Sum-rule bounds on the π polarizability of 2-aminopyrrole

2-Aminopyrrole, C₄H₆N₂, is the planar ring NH–C(NH₂)–CH–CH–CH, numbered 1 to 5 in that order, with N6 on C2. The ring atoms lie on a circle in the yz plane, with z pointing from its centre to N1 and numbers increasing from +z towards +y, and outside bonds are radial (120° angles within substituents). It has N1–C2 = 1.36, C2–C3 = 1.39, C3–C4 = 1.43, C4–C5 = 1.38, C5–N1 = 1.39, C2–N6 = 1.38, N–H = 1.01 and C–H = 1.09 Å. Ĥ is the Coulomb Hamiltonian of 8 π electrons (36 more are frozen) in 6 orbitals: π₁² π₂² π₃² π₄² of Hartree–Fock (RHF) in cc-pVDZ, and the 2 virtual π combinations closest to the STO-3G space. Its rounded integrals define a finite-basis problem, not the continuum one. Energies are in Eh, with totals counted from E(RHF) = −263.852 Eh. The Fock levels are π₁ −0.576 (39% on N1), π₂ −0.448 (66% on N6), π₃ −0.336 (36% on C4), π₄ −0.245 (33% on C5), π₅ 0.319 (31% on C5) and π₆ 0.389 (35% on C3). Percentages are uncertified weights of orbitals on atoms and, below, of vectors in excitations i → a of the RHF determinant (only the largest are listed).

ψ is the lowest of 105 ¹A′ states (in Cs). An excited state n, at ω above it, has strength s = |⟨n|Y|ψ⟩|², where Y sums the electrons' coordinates. Bound α_yy = 2Σs/ω, and likewise α_zz, in atomic units, from the sums m_k = Σsωᵏ, which are expectation values in ψ, and a sharp floor under ω. Bounds are rounded outwards. Widths are taken from the printed bounds; other table entries, intermediate steps and diagnostics use unrounded values.

Y takes ψ into 104 excited ¹A′ states, as 61% π₄ → π₅, 22% π₃ → π₆ and 8.7% π₂ → π₆. The lowest (33% π₃ → π₅) has ω ≥ Δ = 0.324. Both ψ and Δ come from an untimed diagonalization, and are then verified. The sums are m₀ = 3.57923, m₁ = 1.55017, m₂ = 0.699798 and m₃ = 0.335245. Putting every ω at Δ gives Unsöld's α_yy ≤ 2m₀/Δ = 7.1585/0.324 ≈ 22.1. The mean is a₁ = m₁/m₀ = 0.43310, so by convexity α_yy ≥ 7.1585/0.43310 ≈ 16.52. With the variance b₁² = m₂/m₀ − a₁² ≈ 0.00794, the worst case is a 2×2 matrix with elements a₁, b₁ and a* that has one level at Δ. That needs a* = 0.324 + 0.00794/(0.43310 − 0.324) ≈ 0.3968, so α_yy ≤ 7.1585/(0.43310 − 0.00794/0.3968) ≈ 17.33. From m₃ the true element is a₂ ≈ 0.6988, and 7.1585/(0.43310 − 0.00794/0.6988) ≈ 16.97 is a lower bound again. In general the sums through m_2k fix k Lanczos steps, and α_yy = 2m₀/(a₁ − b₁²/(a₂ − b₂²/…)). As the derivatives of 1/ω alternate in sign, this is too low when cut off after a_k (Gauss), and too high when closed by the a* that puts a pole at Δ (Radau):
k | a_k | b_k | a* | α_yy ≥ | ≤ | width/middle
1 | 0.4331 | 0.08910 | 0.3968 | 16.52 | 17.33 | 4.8%
2 | 0.6988 | 0.3700 | 0.7774 | 16.97 | 17.13 | 0.94%
3 | 1.078 | 0.3539 | 0.7412 | 17.075 | 17.101 | 0.15%
4 | 1.233 | 0.3956 | 0.6420 | 17.0892 | 17.0931 | 0.023%

The 4 steps take 0.5 ms. At k = 2, Gauss puts the rounded strengths 3.276 at 0.406 and 0.303 at 0.726, and Radau 1.023 at 0.324, 2.528 at 0.470 and 0.028 at 1.115. The uncertified spectrum's main lines are 0.227 at 0.324 (33% π₃ → π₅), 1.39 at 0.361 (66% π₄ → π₅) and 1.76 at 0.481 (77% π₃ → π₆). Radau's pole at Δ gives 37% of its bound, but the real level only 8.2% of α_yy. The upper side has 24% of the unrounded slack. The oscillator strengths sum to 2m₁ = 3.10, against 8 active electrons.

Z takes ψ into 104 excited ¹A′ states, as 47% π₃ → π₅ and 44% π₄ → π₆. The lowest (33% π₃ → π₅) has ω ≥ Δ = 0.324. Here m₀ = 3.786, so α_zz ≤ 7.573/0.324 ≈ 23.4, and then:
k | a_k | b_k | a* | α_zz ≥ | ≤ | width/middle
1 | 0.4672 | 0.07847 | 0.3670 | 16.20 | 16.82 | 3.8%
2 | 0.7654 | 0.2424 | 0.4715 | 16.492 | 16.549 | 0.35%
3 | 0.9703 | 0.4080 | 0.6576 | 16.5172 | 16.5271 | 0.060%

By each table's last row, the difference α_yy − α_zz lies in [0.5621, 0.5759], and its sign is settled at k = 2. At a frequency ν < 0.324, 2/ω becomes 1/(ω − ν) + 1/(ω + ν). At k = 4, the ν² coefficient of α_yy lies in [105.87, 106.39], and α_yy(ν) in:
ν | k = 1 | k = 2 | k = 4
0.097 | [17.4, 18.6] | [17.96, 18.24] | [18.153, 18.165]
0.19 | [20.4, 23.4] | [21.56, 22.55] | [22.178, 22.265]
0.29 | [29.9, 57.1] | [33.9, 49.3] | [39.6, 44.2]